The Neumann gap of a polyomino of 20 squares

A · · B ·
C D E F G
H I J K L
M N O P Q
R · S T ·

With ∂ψ/∂n = 0 on the boundary of these 20 unit squares, the continuum −∇² has λ₁ = 0. Bound λ₂. Refine the bounds with high-order elements.

Bounds are rounded outwards (lower ones down, upper ones up). Widths come from the printed bounds.

Let m be the mean of ψ on a square. Over adjacent pairs, Σ(m − m′)² ≤ ∫|∇ψ|², and the variance within the squares is at most ∫|∇ψ|²/π². Adding the variances between and within them gives 1/λ₂ ≤ 1/a + 1/π², where a is the gap of the squares' graph Laplacian.

Dropping CH, DI, FK, GL, MN, NO, OP, PQ and ST leaves a tree. Join every pair of squares by its path. By Cauchy–Schwarz, 20/a is at most the largest total length of the paths through one link.

link | smaller side | sizes | each side's summed distances to it | total length
EJ | ABCDEFG | 7, 13 | 11, 26 | 7×13 + 13×11 + 7×26 = 416
IJ | HIMNR | 5, 15 | 7, 32 | 5×15 + 15×7 + 5×32 = 340
JK | KLPQT | 5, 15 | 6, 33 | 5×15 + 15×6 + 5×33 = 330
HI | HMR | 3, 17 | 3, 48 | 3×17 + 17×3 + 3×48 = 246
DE | ACD | 3, 17 | 3, 44 | 3×17 + 17×3 + 3×44 = 234
EF | BFG | 3, 17 | 2, 45 | 3×17 + 17×2 + 3×45 = 220
HM | MR | 2, 18 | 1, 65 | 2×18 + 18×1 + 2×65 = 184
CD | AC | 2, 18 | 1, 61 | 2×18 + 18×1 + 2×61 = 176
KL | LQ | 2, 18 | 1, 51 | 2×18 + 18×1 + 2×51 = 156
KP | PT | 2, 18 | 1, 51 | 2×18 + 18×1 + 2×51 = 156
JO | OS | 2, 18 | 1, 41 | 2×18 + 18×1 + 2×41 = 136
MR | R | 1, 19 | 0, 83 | 19 + 83 = 102
AC | A | 1, 19 | 0, 79 | 19 + 79 = 98
LQ | Q | 1, 19 | 0, 69 | 19 + 69 = 88
PT | T | 1, 19 | 0, 69 | 19 + 69 = 88
BF | B | 1, 19 | 0, 63 | 19 + 63 = 82
FG | G | 1, 19 | 0, 63 | 19 + 63 = 82
OS | S | 1, 19 | 0, 59 | 19 + 59 = 78
IN | N | 1, 19 | 0, 53 | 19 + 53 = 72

So a ≥ 5/104 and λ₂ ≥ 0.0478. The full Laplacian has the diagonal (1, 1, 3, 3, 3, 4, 2, 3, 4, 4, 4, 3, 3, 3, 4, 4, 2, 1, 2, 2). With 0.264 taken off it, the pivots are 0.736, 0.736, 1.38, 2.01, 2.24, 1.93, 1.22, 1.67, 1.80, 1.89, 1.65, 0.044, −32.9, 6.55, 4.56, 3.56, 0.921, 0.176, 1.46, 0.027. Only M's is negative, so a > 0.264 and λ₂ ≥ 0.257. From above, try a bilinear ψ with these corner values:

 22  23   · −15 −14   ·
 21  17   4 −10 −15 −17
 18  14   4  −7 −14 −17
 17  13   3  −7 −14 −16
 19  15  −1  −8 −13 −16
 20  21  −7  −9 −11   ·

Summed from A to T, ∫|∇ψ|² = (112 + 84 + 150 + 816 + 960 + 244 + 40 + 102 + 606 + 664 + 294 + 40 + 120 + 1056 + 480 + 220 + 40 + 112 + 220 + 84)/6 = 1074, ∫ψ² = (15550 + 6594 + 11100 + 3828 + 660 + 4882 + 8950 + 8700 + 2904 + 442 + 4116 + 8392 + 9276 + 2544 + 618 + 4078 + 7852 + 12706 + 1510 + 3822)/36 = 9877/3 and ∫ψ = −5/4. Without its mean, ψ gives λ₂ ≤ 0.327. On triangles of diameter h, Crouzeix–Raviart elements with Liu's correction, and conforming linear ones, give these lower and upper bounds:

h | edges | lower | upper | width/upper | time
1 | 132 | 0.280 | 0.327 | 14% | 7 ms
1/2 | 504 | 0.293 | 0.311 | 5.8% | 10 ms
1/4 | 1968 | 0.2980 | 0.3048 | 2.2% | 30 ms
1/8 | 7776 | 0.3000 | 0.3026 | 0.86% | 0.3 s (also bounding λ₃ to λ₆)

The finest mesh also proves λ₃ ≥ ρ = 0.522. For a normalized trial state u of energy Λ < ρ and a field σ with div σ = −Λu and σ·n = 0 on the walls, let η² = ∫|σ − ∇u|². Lehmann–Goerisch gives 1/λ₂ ≤ 1/Λ + ρη²/(Λ²(ρ − Λ)).

degree | triangles | η² | lower | upper Λ | width/upper | time
2 | 80 | 0.0048 | 0.293 | 0.305 | 3.9% | 10 ms
3 | 224, graded | 6.4×10⁻⁵ | 0.30116 | 0.30132 | 0.053% | 30 ms
4 | 368, graded | 1.76×10⁻⁶ | 0.3012682 | 0.3012724 | 0.0014% | 60 ms